O(3) quantum rotors on the maple-leaf lattice

Each site of the infinite maple-leaf lattice (the 3.3.3.3.6 tiling, whose bonds form disjoint hexagons, disjoint triangles and dimers) has a unit vector n with 3 components, whose squared angular momentum L² has levels l(l + 1). A site has 2 hexagon bonds, 2 triangle bonds and 1 dimer bond.
H = ½ Σ L_i² − 5 Σ_hexagon n_i·n_j − (5/2) Σ_triangle n_i·n_j − 5 Σ_dimer n_i·n_j.
Bound the ground-state energy per site, e.

Bounds are rounded outwards (lower ones down, upper ones up). Gaps come from the printed bounds.

Write the coupling as −10n·γn, where the matrix γ has 1/4 on hexagon bonds, 1/8 on triangle bonds and 1/4 on dimer bonds. Then −1 ≤ γ ≤ 1, and dropping L² gives e ≥ −10. Next give each bond the share |γ_ij| of its ends' kinetic energy. Its ground state is rotation invariant, and there it is |γ_ij| times the pendulum L² − 20 cos θ, with cos θ = n_i·n_j, which is tridiagonal on the zonal harmonics C_l, since cos θ C_l = ((l + 1)C_(l+1) + l C_(l−1))/(2l + 1). Its off-diagonal entries are negative, so putting any positive numbers in place of the C_l bounds it by the least ratio of a row's value to its C_l. Successive ratios C_l/C_(l−1) = 0.709, 0.509, 0.373, 0.28, 0.217, 0.204, 1, 1, … give at least −14.2. The shares add up to ½ per site, so e ≥ −7.100.

Completing a square gives L_i² ≥ div F_i − F_i² for any tangent field F_i. For a matrix B = b(γ), let F_i be the part of (Bn)_i tangent to the sphere, and s = n_i·(Bn)_i. Then L_i² ≥ 2(B_ii − s) + s² − (Bn)_i², and s² − 2s ≥ −1. What is left of H is a quadratic form in unit vectors, which its extreme eigenvalue bounds, so
e ≥ tr b − 1/2 − ½ max(b² + 20γ),
with the trace taken per site and the maximum over −1 ≤ γ ≤ 1. Closed walks, with steps u = 1/4, v = 1/8 and w = 1/4, give tr γ² = 2u² + 2v² + w² = 7/32, tr γ³ = 6uvw + 2v³ = 13/256, tr γ⁴ = 6u⁴ + 20u²v² + 8u²w² + 8uv²w + 6v⁴ + 8v²w² + w⁴ = 195/2048 and tr γ⁵ = 50u³vw + 30u²v³ + 10u²vw² + 50uv³w + 20uvw³ + 10v⁵ + 10v³w² = 825/16384, while tr γ = 0.
b = 3.46 − 2.89γ has tr b = 3.46 and b² + 20γ = 11.9716 + 0.0012γ + 8.3521γ² ≤ 20.325, so e ≥ −7.203.
b = 4.42 − 2.7γ − 1.51γ² has tr b ≈ 4.08969 and b² + 20γ = 19.5364 − 3.868γ − 6.0584γ² + 8.154γ³ + 2.2801γ⁴ ≤ 20.045, so e ≥ −6.433.
b = 4.47 − 2.33γ − 1.24γ² − 0.76γ³ has tr b ≈ 4.16016 and b² + 20γ = 19.9809 − 0.8302γ − 5.6567γ² − 1.016γ³ + 5.0792γ⁴ + 1.8848γ⁵ + 0.5776γ⁶ ≤ 20.02, so e ≥ −6.350.
The spherical model's b = √(20 − 20γ) has tr b ≥ 4.2907 by Gauss quadrature, so e ≥ −6.210, which is the spin-wave energy less 1/2.

From above, independent rotors with |ψ|² = exp(κ cos θ) have ⟨cos θ⟩ = m(κ) = coth κ − 1/κ and energy ¼κm − 10m². At κ = 8.4, m = 0.88095 and e ≤ −5.910. If |ψ|² is the distribution of the directions of correlated Gaussian vectors, the bound is only −4.803.

The table collects the lower bounds, by the degree of b. Gaps to −5.910 are relative to the best trial state's zero-point energy, −5.910 + 10 = 4.090.
method | e ≥ | gap | seconds
single bonds | −7.100 | 29% | –
degree 1 | −7.203 | 32% | 0.005
degree 2 | −6.433 | 13% | 0.008
degree 3 | −6.350 | 11% | 0.01
degree 5 | −6.252 | 8.4% | 0.03
degree 8 | −6.220 | 7.6% | 0.1
square root | −6.210 | 7.3% | 0.2
So −6.210 ≤ e ≤ −5.910. Second-order perturbation theory gives −(25 + 25/4 + 1/2 × 25)/6 ≈ −7.292, below the proved floor. Spin waves give −10 + 4.291 ≈ −5.71, above a trial state.

With the coupling scaled, and the better lower bound's gap relative to the size of the upper bound:
factor | e ≥ (bonds) | e ≥ (square root) | e ≤ | state | gap
1/8 | −0.408 | −0.233 | −0.099 | Gaussian | 135%
1/4 | −1.184 | −0.855 | −0.660 | product | 30%
1/2 | −3.026 | −2.466 | −2.224 | product | 11%
2 | −15.79 | −14.44 | −14.05 | product | 2.8%
4 | −33.96 | −31.92 | −31.43 | product | 1.6%
16 | −147.67 | −143.34 | −142.48 | product | 0.60%